Handy–Bessis bounds for the potential −1/r + 0.25r (two dimensions, ℓ = 1)

A particle in two dimensions has H = p² + V(r), with V = −1/r + 0.25r and ħ = 2m = 1. Its angular momentum is ℓ = 1. Bound the lowest level of this sector, E₀.

Bounds, including derived ones, are rounded outwards (lower ones down, upper ones up). Widths and widening factors come from the printed numbers.

The reduced radial function u obeys −u″ + Uu = Eu, with U = 0.75r⁻² − r⁻¹ + 0.25r, and vanishes at the origin like r^(3/2). The lowest state has no node, so μₜ = ∫rᵗ Gu dr, with G = r^(3/2), are the moments of a positive measure. For a test function Gh, (H − E)Gh = GR with
  R = −h″ − 3r⁻¹h′ + (0.25r − r⁻¹ − E)h.
At E = E₀, ∫GRu dr = 0. Taking h = rᵗ gives
  0.25μₜ₊₁ − Eμₜ − μₜ₋₁ − t(t + 2)μₜ₋₂ = 0
With μ₀ = 1, in terms of E and μ₁,
  μ₋₁ = −E + 0.25μ₁
  μ₂ = 4 − 12E + 3μ₁ + 4Eμ₁
  μ₃ = 32 + 16E − 48E² + 4μ₁ + 12Eμ₁ + 16E²μ₁
  μ₄ = 16 + 80E + 64E² − 192E³ + 72μ₁ + 32Eμ₁ + 48E²μ₁ + 64E³μ₁
  μ₅ = 512 − 1024E + 128E² + 256E³ − 768E⁴ + 304μ₁ + 720Eμ₁ + 192E²μ₁ + 192E³μ₁ + 256E⁴μ₁

Their Hankel matrix must be positive, also when weighted by r⁻¹. For instance,
  μ₂ − μ₁² = 4 − 12E + 3μ₁ + 4Eμ₁ − μ₁² ≥ 0
  μ₁μ₃ − μ₂² = −16 + 96E − 144E² + 8μ₁ + 56Eμ₁ + 48E²μ₁ − 5μ₁² − 12Eμ₁² ≥ 0
Where that fails, some h has R > 0, which the integral above forbids at E₀. At E = 0.64,
  h = r⁵ − 500r³ + 7200r² − 39200r + 78000
  h′ = 5r⁴ − 1500r² + 14400r − 39200
  h″ = 20r³ − 3000r + 14400
  R = 0.25r⁶ − 0.64r⁵ − 126r⁴ + 2085r³ − 13908r² + 44888r − 68320 + 39600r⁻¹
R is positive for r > 0, with minimum 60 at r ≈ 4.57. As h > 0 too, the local energy E + R/h exceeds E, and E₀ > 0.64 (Barta).
At E = 0.74,
  h = r⁷ + 2000r⁶ − 64000r⁵ + 780000r⁴ − 4150000r³ + 5000000r² + 37200000r − 113100000
  h′ = 7r⁶ + 12000r⁵ − 320000r⁴ + 3120000r³ − 12450000r² + 10000000r + 37200000
  h″ = 42r⁵ + 60000r⁴ − 1280000r³ + 9360000r² − 24900000r + 10000000
  R = 0.25r⁸ + 499.26r⁷ − 17481r⁶ + 240297r⁵ − 1646700r⁴ + 5781000r³ − 8970000r² + 1447000r + 6494000 + 1500000r⁻¹
R is positive for r > 0, with minimum 47000 at r ≈ 2.90. Here h changes sign at r ≈ 5.74. Kept only where h < 0, so that hR < 0, the test function is a trial state of energy below E, so E₀ < 0.74.
The table has the best bounds found as more moments are used, each with an exactly checked h. Diagonalization guides the search for E. The interval's width is relative to the first excitation energy in this sector, E₁ − E₀ ≈ 0.765.

moments up to | matrix size | E₀ | width | seconds
r² | 2 | none | — | 0.02
r⁴ | 3 | [0.40, 1.18] | 1.0 | 0.03
r⁶ | 4 | [0.659, 1.00] | 0.45 | 0.03
r⁸ | 5 | [0.6952, 0.731] | 0.047 | 0.03
r¹⁰ | 6 | [0.6960, 0.7020] | 0.0078 | 0.05
r¹² | 7 | [0.6992, 0.70038] | 0.0015 | 0.05
r¹⁴ | 8 | [0.700176, 0.70032] | 1.9×10⁻⁴ | 0.06
r¹⁶ | 9 | [0.7002165, 0.700246] | 3.9×10⁻⁵ | 0.07
r²⁰ | 11 | [0.7002203, 0.70022105] | 9.8×10⁻⁷ | 0.09
r²⁴ | 13 | [0.700220931, 0.700220946] | 2.0×10⁻⁸ | 0.1

With moments up to r⁸: leaving out the matrix weighted by r⁻¹ widens the interval to [0.6952, 0.77], by a factor of 2.1. Any positive factor may multiply both the measure and the test function, which changes the recursion. With moments up to r⁸, and factors scaled to the diagonalized state's size:

factor | E₀ | width
exp(−0.3r) | [0.692, 0.7023] | 0.013
exp(−0.8r) | [0.70005, 0.7011] | 0.0014
exp(−2r) | [0.69998, 0.7043] | 0.0056

With the factor exp(−0.8r),
  R = −h″ + (1.6 − 3r⁻¹)h′ + (0.25r − 0.64 + 1.4r⁻¹ − E)h
  0.25μₜ₊₁ − [0.64 + E]μₜ + 0.2(8t + 7)μₜ₋₁ − t(t + 2)μₜ₋₂ = 0
At E = 0.696,
  h = r⁵ + 1000r⁴ − 10600r³ + 8000r² + 129000r + 288000
  h′ = 5r⁴ + 4000r³ − 31800r² + 16000r + 129000
  h″ = 20r³ + 12000r² − 63600r + 16000
  R = 0.25r⁶ + 248.664r⁵ − 3976.6r⁴ + 23926.6r³ − 68158r² + 95456r − 61768 + 16200r⁻¹
R is positive for r > 0, with minimum 140 at r ≈ 2.31. Also h > 0, so E₀ > 0.696.
At E = 0.707,
  h = r⁵ − 30r⁴ + 257r³ − 200r² − 2760r − 5870
  h′ = 5r⁴ − 120r³ + 771r² − 400r − 2760
  h″ = 20r³ − 360r² + 1542r − 400
  R = 0.25r⁶ − 8.847r⁵ + 114.06r⁴ − 665.179r³ + 1892.8r² − 2524.78r + 1226.89 + 62r⁻¹
R is positive for r > 0, with minimum 3.5 at r ≈ 3.60. Here h changes sign at r ≈ 7.72, so E₀ < 0.707.

moments up to | E₀ with this factor | width | seconds
r² | ≥ 0.57 | — | 0.01
r⁴ | [0.63, 0.728] | 0.13 | 0.03
r⁶ | [0.6971, 0.706] | 0.012 | 0.03
r⁸ | [0.70005, 0.7011] | 0.0014 | 0.03
r¹⁰ | [0.70010, 0.700234] | 1.8×10⁻⁴ | 0.04
r¹² | [0.7002186, 0.700229] | 1.4×10⁻⁵ | 0.05
r¹⁴ | [0.70022065, 0.70022116] | 6.7×10⁻⁷ | 0.06
r¹⁶ | [0.70022087, 0.700220940] | 9.2×10⁻⁸ | 0.07

Together, these bounds put E₀ in [0.700220931, 0.700220940]. E₀ is concave in the coefficient of r in V, with slope ⟨r⟩. The same method gives E₀ ≥ 0.6492467 at 0.23 and E₀ ≥ 0.75011765 at 0.27. The chords to E₀ ≤ 0.700220940 at 0.25 put ⟨r⟩ in [2.494, 2.549], and diagonalization gives 2.521.

Perturbation theory about the Coulomb potential −2.4/r, whose lowest state is r^(3/2) exp(−0.8r), multiplies that state by 1 + h₁ + h₂ + …, with
  h₁ = (448r − 75r²)/960
  h₂ = (2570389r² − 925200r³ + 90000r⁴)/29491200
Its partial sums, of the terms as rounded, compare with the best bounds on E₀ as follows.

order | energy term | sum | (sum − nearer bound)/(E₁ − E₀)
0 and 1 | 439/600 ≈ 0.7317 | 0.7317 | 0.041
2 | ≈ −0.0439 | 0.6878 | −0.016
3 | ≈ 0.0237 | 0.7115 | 0.015
4 | ≈ −0.0327 | 0.6788 | −0.028
5 | ≈ 0.0768 | 0.7556 | 0.072
6 | ≈ −0.2217 | 0.5339 | −0.22

Let E* be the lowest level for ℓ = 2. With test functions r^(5/2) exp(−0.8r) h,
  R = −h″ + (1.6 − 5r⁻¹)h′ + (0.25r − 0.64 + 3r⁻¹ − E)h
  0.25μₜ₊₁ − [0.64 + E]μₜ + 0.2(8t + 15)μₜ₋₁ − t(t + 4)μₜ₋₂ = 0
  μ₋₁ = (64 + 100E − 25μ₁)/300
  μ₂ = (−1060 + 500E + 67μ₁ + 300Eμ₁)/75
  μ₃ = (22160 − 74000E + 50000E² − 42212μ₁ + 25900Eμ₁ + 30000E²μ₁)/1875
At E = 1.216,
  h = r⁵ + 600r⁴ − 8700r³ + 24000r² + 67000r + 147000
  h′ = 5r⁴ + 2400r³ − 26100r² + 48000r + 67000
  h″ = 20r³ + 7200r² − 52200r + 48000
  R = 0.25r⁶ + 148.144r⁵ − 3277.6r⁴ + 27742.2r³ − 114854r² + 243898r − 252632 + 106000r⁻¹
R is positive for r > 0, with minimum 160 at r ≈ 3.36. Also h > 0, so E* > 1.216.
At E = 1.27,
  h = r³ + 100r² − 800r
  h′ = 3r² + 200r − 800
  h″ = 6r + 200
  R = 0.25r⁴ + 23.09r³ − 383.2r² + 2127r − 4880 + 4000r⁻¹
R is positive for r > 0, with minimum 12 at r ≈ 2.37. Here h changes sign at r ≈ 7.45, so E* < 1.27.
Moments up to r¹⁶ put E* in [1.22336057, 1.223360805], and E* − E₀ in [0.523139630, 0.523139874].